Order of two Bloch levels at Γ in a body-centred cubic lattice with space group Im3̄m

A particle in the infinite continuum has H = −∇² + V, with

V = 1.5 C₁ + 0.8 C₂
C₁ = cos 2x cos y cos z + cyclic
C₂ = cos 3x cos y + cos 3x cos z + cyclic

Lengths are in units of a/2π and energies of (2πħ/a)²/2m, for a cube of side a. Reciprocal vectors G = (h, j, l) have integer entries with h + j + l even, and |G|² = h² + j² + l².

At Bloch vector k = (0, 0, 0), sector A is even under (x, y, z) → (−x, y, z), and odd under (y, x, z) and (x, y, −z). Sector B is even under (x, −y, z) and (x, y, −z), and odd under (−y, −x, z). Bound their lowest levels, E_A and E_B, and Δ = E_B − E_A. “+ cyclic” adds the two images, under x → y → z → x, of all the terms before it in its sum.

Bounds are rounded outwards (lower ones down, upper ones up), and each term in a sum's upper bound is rounded up. Percentages and bounds on Δ come from the printed numbers.

Term by term V ≥ −(1.5×3 + 0.8×6) = −9.3, and subdividing the cell proves V ≥ v = −3.17.

Sector A has symmetrized waves of kinetic energy 2, 6, 8, …, of which eleven are needed.

function | kinetic energy t | mean square
f₁ = cos x sin z − cos y sin z | 2 | 1/2
f₂ = cos 2x cos y sin z − cos x cos 2y sin z | 6 | 1/4
f₃ = cos 2x sin 2z − cos 2y sin 2z | 8 | 1/2
f₄ = cos 3x sin z − cos 3y sin z | 10 | 1/2
f₅ = cos x sin 3z − cos y sin 3z | 10 | 1/2
f₆ = cos 3x cos 2y sin z − cos 2x cos 3y sin z | 14 | 1/4
f₇ = cos 3x cos y sin 2z − cos x cos 3y sin 2z | 14 | 1/4
f₈ = cos 2x cos y sin 3z − cos x cos 2y sin 3z | 14 | 1/4
f₉ = cos 4x cos y sin z − cos x cos 4y sin z | 18 | 1/4
f₁₀ = cos 4x sin 2z − cos 4y sin 2z | 20 | 1/2
f₁₁ = cos 2x sin 4z − cos 2y sin 4z | 20 | 1/2

C₁f₁ = (1/4) f₁ − (1/4) f₂ − (1/4) f₃ − (1/4) f₅ + (1/4) f₇ + (1/4) f₈
C₂f₁ = (1/2) f₂ − (1/2) f₄ − (1/2) f₆ − (1/2) f₇ + (1/2) f₉ + (1/4) f₁₀ + (1/4) f₁₁
Vf₁ = 0.375 f₁ + 0.025 f₂ − 0.375 f₃ − 0.4 f₄ − 0.375 f₅ − 0.4 f₆ − 0.025 f₇ + 0.375 f₈ + 0.4 f₉ + 0.2 f₁₀ + 0.2 f₁₁

So f₁ has energy θ = 2 + 0.375 = 2.375, and squared couplings (after normalization) w₂ = 0.025²/2 = 0.0003125, w₃ = 0.375² = 0.140625, w₄ = 0.4² = 0.16, w₅ = 0.375² = 0.140625, w₆ = 0.4²/2 = 0.08, w₇ = 0.025²/2 = 0.0003125, w₈ = 0.375²/2 = 0.0703125, w₉ = 0.4²/2 = 0.08, w₁₀ = 0.2² = 0.04 and w₁₁ = 0.2² = 0.04. W = V − v is nonnegative with mean 3.545 in f₁, so Cauchy–Schwarz gives W ≥ |Wf₁⟩⟨Wf₁|/⟨f₁, Wf₁⟩ (Aronszajn). This rank-one term lifts the lowest level of −∇² + v from −1.17 to at least E, for any E between that and the next level, 2.83, at which Σ w/(t + v − E) ≤ 3.545²/(E + 1.17) − 3.545. At E = 2.22 the left side is 0.0003125/0.61 + 0.140625/2.61 + 0.300625/4.61 + 0.150625/8.61 + 0.08/12.61 + 0.08/14.61 ≤ 0.001 + 0.054 + 0.066 + 0.018 + 0.007 + 0.006 = 0.152 and the right is at least 0.162, so E_A ≥ 2.22. V averages 0 in f₃, so f₁ + u f₃ has energy (2.375 − 0.75 u + 8 u²)/(1 + u²), and u = 0.066 gives E_A ≤ 2.36.

Sector B starts at t = 2, 4, 6, …, of which 14 are needed.

function | t | mean square
g₁ = cos x cos z − cos y cos z | 2 | 1/2
g₂ = cos 2x − cos 2y | 4 | 1
g₃ = cos 2x cos y cos z − cos x cos 2y cos z | 6 | 1/4
g₄ = cos 2x cos 2z − cos 2y cos 2z | 8 | 1/2
g₅ = cos 3x cos y − cos x cos 3y | 10 | 1/2
g₆ = cos 3x cos z − cos 3y cos z | 10 | 1/2
g₇ = cos x cos 3z − cos y cos 3z | 10 | 1/2
g₈ = cos 3x cos 2y cos z − cos 2x cos 3y cos z | 14 | 1/4
g₉ = cos 3x cos y cos 2z − cos x cos 3y cos 2z | 14 | 1/4
g₁₀ = cos 2x cos y cos 3z − cos x cos 2y cos 3z | 14 | 1/4
g₁₁ = cos 4x − cos 4y | 16 | 1
g₁₂ = cos 4x cos y cos z − cos x cos 4y cos z | 18 | 1/4
g₁₃ = cos 4x cos 2z − cos 4y cos 2z | 20 | 1/2
g₁₄ = cos 2x cos 4z − cos 2y cos 4z | 20 | 1/2

C₁g₁ = −(1/4) g₁ − (1/4) g₂ + (1/4) g₃ − (1/4) g₄ + (1/4) g₅ − (1/4) g₇ + (1/4) g₉ + (1/4) g₁₀
C₂g₁ = (1/4) g₂ + (1/2) g₃ + (1/2) g₄ − (1/2) g₅ − (1/2) g₆ − (1/2) g₈ − (1/2) g₉ + (1/4) g₁₁ + (1/2) g₁₂ + (1/4) g₁₃ + (1/4) g₁₄
Vg₁ = −0.375 g₁ − 0.175 g₂ + 0.775 g₃ + 0.025 g₄ − 0.025 g₅ − 0.4 g₆ − 0.375 g₇ − 0.4 g₈ − 0.025 g₉ + 0.375 g₁₀ + 0.2 g₁₁ + 0.4 g₁₂ + 0.2 g₁₃ + 0.2 g₁₄

Here θ = 2 − 0.375 = 1.625, and w₂ = 0.175²×2 = 0.06125, w₃ = 0.775²/2 = 0.3003125, w₄ = 0.025² = 0.000625, w₅ = 0.025² = 0.000625, w₆ = 0.4² = 0.16, w₇ = 0.375² = 0.140625, w₈ = 0.4²/2 = 0.08, w₉ = 0.025²/2 = 0.0003125, w₁₀ = 0.375²/2 = 0.0703125, w₁₁ = 0.2²×2 = 0.08, w₁₂ = 0.4²/2 = 0.08, w₁₃ = 0.2² = 0.04 and w₁₄ = 0.2² = 0.04. Now W has mean 2.795, and E = 0.76 lies between −1.17 and 0.83. The sum is 0.06125/0.07 + 0.3003125/2.07 + 0.000625/4.07 + 0.30125/6.07 + 0.150625/10.07 + 0.08/12.07 + 0.08/14.07 + 0.08/16.07 ≤ 0.875 + 0.146 + 0.001 + 0.050 + 0.015 + 0.007 + 0.006 + 0.005 = 1.105, against 2.795²/1.93 − 2.795 ≥ 1.252, so E_B ≥ 0.76. V averages −0.5875 in g₃, so g₁ + u g₃ has energy (1.625 + 0.775 u + 2.70625 u²)/(1 + 0.5 u²), and u = −0.2 gives E_B ≤ 1.55.

So far −1.6 ≤ Δ ≤ −0.67, which already puts B lower. Now let P project on a sector's n functions of least kinetic energy, listed above or not. Ritz's upper bound ignores the rest. Schur's lower bound keeps the couplings to them, but lowers V to −3.17 among them. Aronszajn's lowers W = V + 3.17 ≥ 0 to WP(PWP)⁻¹PW, and also bounds the second level, which Temple's inequality needs.

sector | n | Ritz (upper) | Schur | Aronszajn | Temple | (upper − best lower)/splitting | time
A | 1 | 2.38 | 2.22 | 2.23 | 0.72 | 18% | 4 ms
A | 3 | 2.351 | 2.250 | 2.254 | 2.148 | 12% | 4 ms
A | 8 | 2.294 | 2.281 | 2.281 | 2.240 | 1.6% | 4 ms
A | 19 | 2.28358 | 2.28340 | 2.28340 | 2.28216 | 0.022% | 5 ms
A | 46 | 2.2834256 | 2.2834231 | 2.2834231 | 2.2833898 | 0.00030% | 9 ms
B | 1 | 1.63 | 0.73 | 0.76 | no bound | 105% | 4 ms
B | 3 | 1.533 | 1.430 | 1.435 | 1.189 | 12% | 4 ms
B | 7 | 1.493 | 1.448 | 1.450 | 1.284 | 5.2% | 4 ms
B | 16 | 1.45735 | 1.45675 | 1.45677 | 1.45181 | 0.070% | 5 ms
B | 38 | 1.456842 | 1.456820 | 1.456820 | 1.456471 | 0.0027% | 7 ms
B | 85 | 1.45682185 | 1.45682181 | 1.45682181 | 1.45682096 | 4.8×10⁻⁶% | 16 ms

Hence −0.82660379 ≤ Δ ≤ −0.82660125, and B is lower. Among all the levels at this k (uncertified), E_A is shared by bands 11 to 13 and E_B is shared by bands 5 and 6.

First-order perturbation theory gives Δ = −0.75. Second order gives 2.375 − 0.0003125/4 − 0.140625/6 − 0.300625/8 − 0.150625/12 − 0.08/16 − 0.08/18 ≈ 2.29191 for A, which is provably too high, by about 1.0% of |Δ|. For B it gives 1.625 − 0.06125/2 − 0.3003125/4 − 0.000625/6 − 0.30125/8 − 0.150625/12 − 0.08/14 − 0.08/16 − 0.08/18 ≈ 1.45383, which is provably too low, by about 0.36% of |Δ|.

Against E_A ≈ 2.28342, at n = 8 the Ritz value, 2.29388, is 0.01046 too high and the Schur bound, 2.28117, is 0.00225 too low. The omitted part of the state has mean kinetic energy 19 and mean potential −0.3 (uncertified), where the bound assumes −3.17. Giving every omitted function the least of their kinetic energies, 18, makes the Schur bound 2.27989, which multiplies its error by 1.6. Using the floor −9.3 instead makes the Schur bound 2.27062, which multiplies its error by 5.7.